Overlapping pair projectors on a graph of six sites and nine bonds

Each site has d states, and Pᵢⱼ projects two sites on the pair state (i,j) = Σₖ|kk⟩/√d. Enclose the lowest eigenvalue E₀ of
  (a) H = −P₁₂ − P₂₃ − P₂₄ − P₃₄ − P₃₅ − P₃₆ − P₄₅ − P₄₆ − P₅₆, with d = 3
  (b) H = −2P₁₂ − 2P₂₃ − 2P₂₄ − 3P₃₄ − P₃₅ − 2P₃₆ − 2P₄₅ − P₄₆ − P₅₆, with d = 5
  (c) H = −2P₁₂ − 2P₂₃ − 2P₂₄ − 2P₃₄ − 2P₃₅ − 3P₃₆ − 3P₄₅ − 4P₄₆ − 2P₅₆, with d = 3

Bounds, including intermediate ones, are rounded outwards (lower ones down, upper ones up). Percentages come from the rounded numbers as printed.

(a) Giving each term its own lowest eigenvalue, E₀ ≥ −9. Two projectors that share a site obey PP′P = P/d², so their ranges overlap by 1/d. Divide each bond's coupling into weights w for its two ends. Around one site, Σ wP is then at most the top eigenvalue of the Gram matrix with diagonal w and other entries √(ww′)/d. That matrix is diagonal plus rank one, so a number λ, no less than any w, is at least that eigenvalue if Σ w/(dλ − (d − 1)w) ≤ 1. Split −H into the left sides of
  P₁₂ + (1/2)P₂₃ + (1/2)P₂₄ ≤ 1.21, as 1/1.63 + 0.5/2.63 + 0.5/2.63 ≤ 0.9938
  (1/2)P₂₃ + (1/2)P₃₄ + (1/2)P₃₅ + (1/2)P₃₆ ≤ 1, as 0.5/2 + 0.5/2 + 0.5/2 + 0.5/2 = 1
  (1/2)P₂₄ + (1/2)P₃₄ + (1/2)P₄₅ + (1/2)P₄₆ ≤ 1, as 0.5/2 + 0.5/2 + 0.5/2 + 0.5/2 = 1
  (1/2)P₃₅ + (1/2)P₄₅ + (1/2)P₅₆ ≤ 5/6, as 0.5/1.5 + 0.5/1.5 + 0.5/1.5 = 1
  (1/2)P₃₆ + (1/2)P₄₆ + (1/2)P₅₆ ≤ 5/6, as 0.5/1.5 + 0.5/1.5 + 0.5/1.5 = 1
So E₀ ≥ −1463/300 ≥ −4.8767.

For an upper bound, take a + b + c with a = (1,2)(3,4)(5,6), b = (1,2)(3,5)(4,6), c = (1,2)(3,6)(4,5). Two such products, drawn together, form loops, and overlap by d^(loops − pairs). Pᵢⱼ multiplies that by 1 if i and j are an odd number of steps apart on a loop, by 1/d if an even number, and by 1/d² if on different loops. So
  ⟨a|H|a⟩ = −(3 + 6/9) = −11/3
  ⟨a|b⟩ = 1/3, ⟨a|H|b⟩ = −(1/3)(5 + 2/3 + 2/9) = −53/27
  ⟨a|c⟩ = 1/3, ⟨a|H|c⟩ = −(1/3)(5 + 2/3 + 2/9) = −53/27
  ⟨b|H|b⟩ = −(3 + 6/9) = −11/3
  ⟨b|c⟩ = 1/3, ⟨b|H|c⟩ = −(1/3)(5 + 2/3 + 2/9) = −53/27
  ⟨c|H|c⟩ = −(3 + 6/9) = −11/3
and ⟨H⟩ = [−11/3 + 2·(−53/27) + 2·(−53/27) − 11/3 + 2·(−53/27) − 11/3]/[1 + 2·(1/3) + 2·(1/3) + 1 + 2·(1/3) + 1] = −41/9 ≤ −4.5555.

Hence −4.8767 ≤ E₀ ≤ −4.5555, a gap of 9.0% of the trial energy's depth below the spectrum's mean (at −1). Numerically (uncertified) E₀ ≈ −4.7222, so the upper bound has 52% of the slack.

(b) Term by term, E₀ ≥ −16. Split −H into the left sides of
  2P₁₂ + P₂₃ + P₂₄ ≤ 2.17, as 2/2.85 + 1/6.85 + 1/6.85 ≤ 0.9938
  P₂₃ + (3/2)P₃₄ + P₃₅ + (3/2)P₃₆ ≤ 2.08, as 1/6.4 + 1.5/4.4 + 1/6.4 + 1.5/4.4 ≤ 0.9944
  P₂₄ + (3/2)P₃₄ + (3/2)P₄₅ + P₄₆ ≤ 2.08, as 1/6.4 + 1.5/4.4 + 1.5/4.4 + 1/6.4 ≤ 0.9944
  (1/2)P₄₅ + (1/2)P₅₆ ≤ 0.6, as 0.5/1 + 0.5/1 = 1
  (1/2)P₃₆ + (1/2)P₅₆ ≤ 0.6, as 0.5/1 + 0.5/1 = 1
So E₀ ≥ −7.53.

For an upper bound, take a + b with a = (1,2)(3,4)(5,6), b = (1,2)(3,6)(4,5). So
  ⟨a|H|a⟩ = −(6 + 10/25) = −32/5
  ⟨a|b⟩ = 1/5, ⟨a|H|b⟩ = −(1/5)(10 + 2/5 + 4/25) = −264/125
  ⟨b|H|b⟩ = −(6 + 10/25) = −32/5
and ⟨H⟩ = [−32/5 + 2·(−264/125) − 32/5]/[1 + 2·(1/5) + 1] = −532/75 ≤ −7.0933.

Hence −7.53 ≤ E₀ ≤ −7.0933, a gap of 6.8% of the trial energy's depth below the spectrum's mean (at −16/25).

(c) Term by term, E₀ ≥ −22. Split −H into the left sides of
  2P₁₂ + (3/2)P₂₃ + P₂₄ ≤ 2.62, as 2/3.86 + 1.5/4.86 + 1/5.86 ≤ 0.9975
  (1/2)P₂₃ + (1/2)P₃₄ + P₃₅ + P₃₆ ≤ 1.58, as 0.5/3.74 + 0.5/3.74 + 1/2.74 + 1/2.74 ≤ 0.9974
  P₂₄ + (3/2)P₃₄ + 2P₄₅ + 2P₄₆ ≤ 3.35, as 1/8.05 + 1.5/7.05 + 2/6.05 + 2/6.05 ≤ 0.9982
  P₃₅ + P₄₅ + (1/2)P₅₆ ≤ 1.46, as 1/2.38 + 1/2.38 + 0.5/3.38 ≤ 0.9883
  2P₃₆ + 2P₄₆ + (3/2)P₅₆ ≤ 3.09, as 2/5.27 + 2/5.27 + 1.5/6.27 ≤ 0.9983
So E₀ ≥ −121/10 = −12.1.

For an upper bound, take 2a + 2b + c with a = (1,2)(3,5)(4,6), b = (1,2)(3,6)(4,5), c = (1,2)(3,4)(5,6). So
  ⟨a|H|a⟩ = −(8 + 14/9) = −86/9
  ⟨a|b⟩ = 1/3, ⟨a|H|b⟩ = −(1/3)(14 + 4/3 + 4/9) = −142/27
  ⟨a|c⟩ = 1/3, ⟨a|H|c⟩ = −(1/3)(12 + 6/3 + 4/9) = −130/27
  ⟨b|H|b⟩ = −(8 + 14/9) = −86/9
  ⟨b|c⟩ = 1/3, ⟨b|H|c⟩ = −(1/3)(12 + 6/3 + 4/9) = −130/27
  ⟨c|H|c⟩ = −(6 + 16/9) = −70/9
and ⟨H⟩ = [4·(−86/9) + 8·(−142/27) + 4·(−130/27) + 4·(−86/9) + 4·(−130/27) − 70/9]/[4 + 8·(1/3) + 4·(1/3) + 4 + 4·(1/3) + 1] = −4450/387 ≤ −11.4987.

Hence −12.1 ≤ E₀ ≤ −11.4987, a gap of 6.6% of the trial energy's depth below the spectrum's mean (at −22/9). Numerically E₀ ≈ −11.7760, so the lower bound has 54% of the slack.